The hyperfine ground state of an organic radical with 13 nuclei

A spin 1/2, S₁, has H = Σ A S₁·I (model values, MHz) with 1 × ³¹P (I = 1/2, A = 40), 6 × ¹⁹F (I = 1/2, A = 10), 2 × ¹⁹F (I = 1/2, A = 2) and 4 × ¹⁹F (I = 1/2, A = −12). Bound the lowest energy E₀.

Bounds are rounded outwards (lower ones down, upper ones up), term by term in the sums for δ. Errors come from the printed bounds.

E₀ is at least the sum of the minima of H's parts, and for spins a ≤ b a dot product lies between −a(b+1) and ab. Nucleus by nucleus, E₀ ≥ −40×(1/2)×(1/2 + 1) − 6×10×(1/2)×(1/2 + 1) − 2×2×(1/2)×(1/2 + 1) − 4×12×(1/2)×(1/2) = −90.

Call the groups' total spins S₂ to S₅. A star of bonds has no sign problem, so by Perron–Frobenius the ground state has each at its largest size, K = 1/2 for S₂, 6×1/2 = 3 for S₃, 2×1/2 = 1 for S₄ and 4×1/2 = 2 for S₅. Lieb–Mattis gives its total spin, S = |1/2 + 3 + 1 − 2 − 1/2| = 2. The collinear state gives E₀ ≤ −(1/2)×(40×1/2 + 10×3 + 2×1 + 12×2) = −38, and group by group E₀ ≥ −40×(1/2)×(1/2 + 1) − 10×(1/2)×(3 + 1) − 2×(1/2)×(1 + 1) − 12×(1/2)×2 = −64.

Slice the couplings into nested layers, each with one coupling to a sum of spins S(…):
  30 S₁·S₂ ≥ −30×(1/2)×(1/2 + 1) = −22.5
  8 S₁·S(2,3) ≥ −8×(1/2)×(7/2 + 1) = −18
  2 S₁·S(2,3,4) ≥ −2×(1/2)×(9/2 + 1) = −5.5
  −12 S₁·S₅ ≥ −12×(1/2)×2 = −12
So E₀ ≥ −58.

The negative couplings give at least −12, and the positive ones can be treated better. For spin 1/2 and A > 0 the ground state has every group up and the central spin down, mixed with single flip-flops. Its energy is −ΣAK/2 − δ, where the secular equation reads δ = Σ A²K/(2ΣAK + 2δ − A). Here 2ΣAK = 104 and A²K = 40²×1/2 = 800, 10²×3 = 300, 2²×1 = 4. The right side falls with δ, so upper and lower bounds alternate, starting from half the largest A:
  δ ≤ 20 gives δ ≥ 800/104 + 300/134 + 4/142 ≥ 7.692 + 2.238 + 0.028 = 9.958
  δ ≥ 9.958 gives δ ≤ 800/83.916 + 300/113.916 + 4/121.916 ≤ 9.54 + 2.64 + 0.04 = 12.22
  δ ≤ 12.22 gives δ ≥ 800/88.44 + 300/118.44 + 4/126.44 ≥ 9.045 + 2.532 + 0.031 = 11.608
  δ ≥ 11.608 gives δ ≤ 800/87.216 + 300/117.216 + 4/125.216 ≤ 9.173 + 2.56 + 0.032 = 11.765
So E₀ ≥ −12 − (104/4 + 11.765) = −49.765.

From above, couple spins of sizes a and b to c (a ⊗ b → c), step by step. In a coupled state Sᵢ acts as gᵢS(X) (projection theorem), with g = 1 at first. Joining X to Y adds the energy G times the product S(X)·S(Y), where G = Σ A gᵢgⱼ over the bonds between them:
  Align S(1,5) to 5/2: g = 1/5 for spin 1/2 and 4/5 for spin 2, inner bonds −12×1 = −12.
  S(1,5) with S₂, 5/2 ⊗ 1/2 → 2: product (6 − 8.75 − 0.75)/2 = −1.75, G = 40×(1/5) = 8, energy −14; g scales by (8.75 − 1.75)/6 = 7/6 and −1/6.
  S(1,2,5) with S₃, 2 ⊗ 3 → 1: product (2 − 6 − 12)/2 = −8, G = 10×(7/30) = 7/3, energy −56/3; g scales by (6 − 8)/2 = −1 and 2.
  S(1,2,3,5) with S₄, 1 ⊗ 1 → 2: product (6 − 2 − 2)/2 = 1, G = 2×(−7/30) = −7/15, energy −7/15.
So E₀ ≤ −12 − 14 − 56/3 − 7/15 = −677/15, with S = 2.

Diagonalizing 47 states certifies −47.960 ≤ E₀ ≤ −47.959 MHz. Measured from the upper end, and relative to the 9.959 that it gains below the collinear state, the errors are 422% for nuclei, 161% for groups, 101% for layers, 18% for δ and 28% for the coupled state. At total Sᶻ = 2, ⟨Sᶻ⟩ ≈ −0.263 for S₁, 0.274 for S₂, 2.265 for S₃, 0.960 for S₄ and −1.237 for S₅, which add up to it apart from rounding.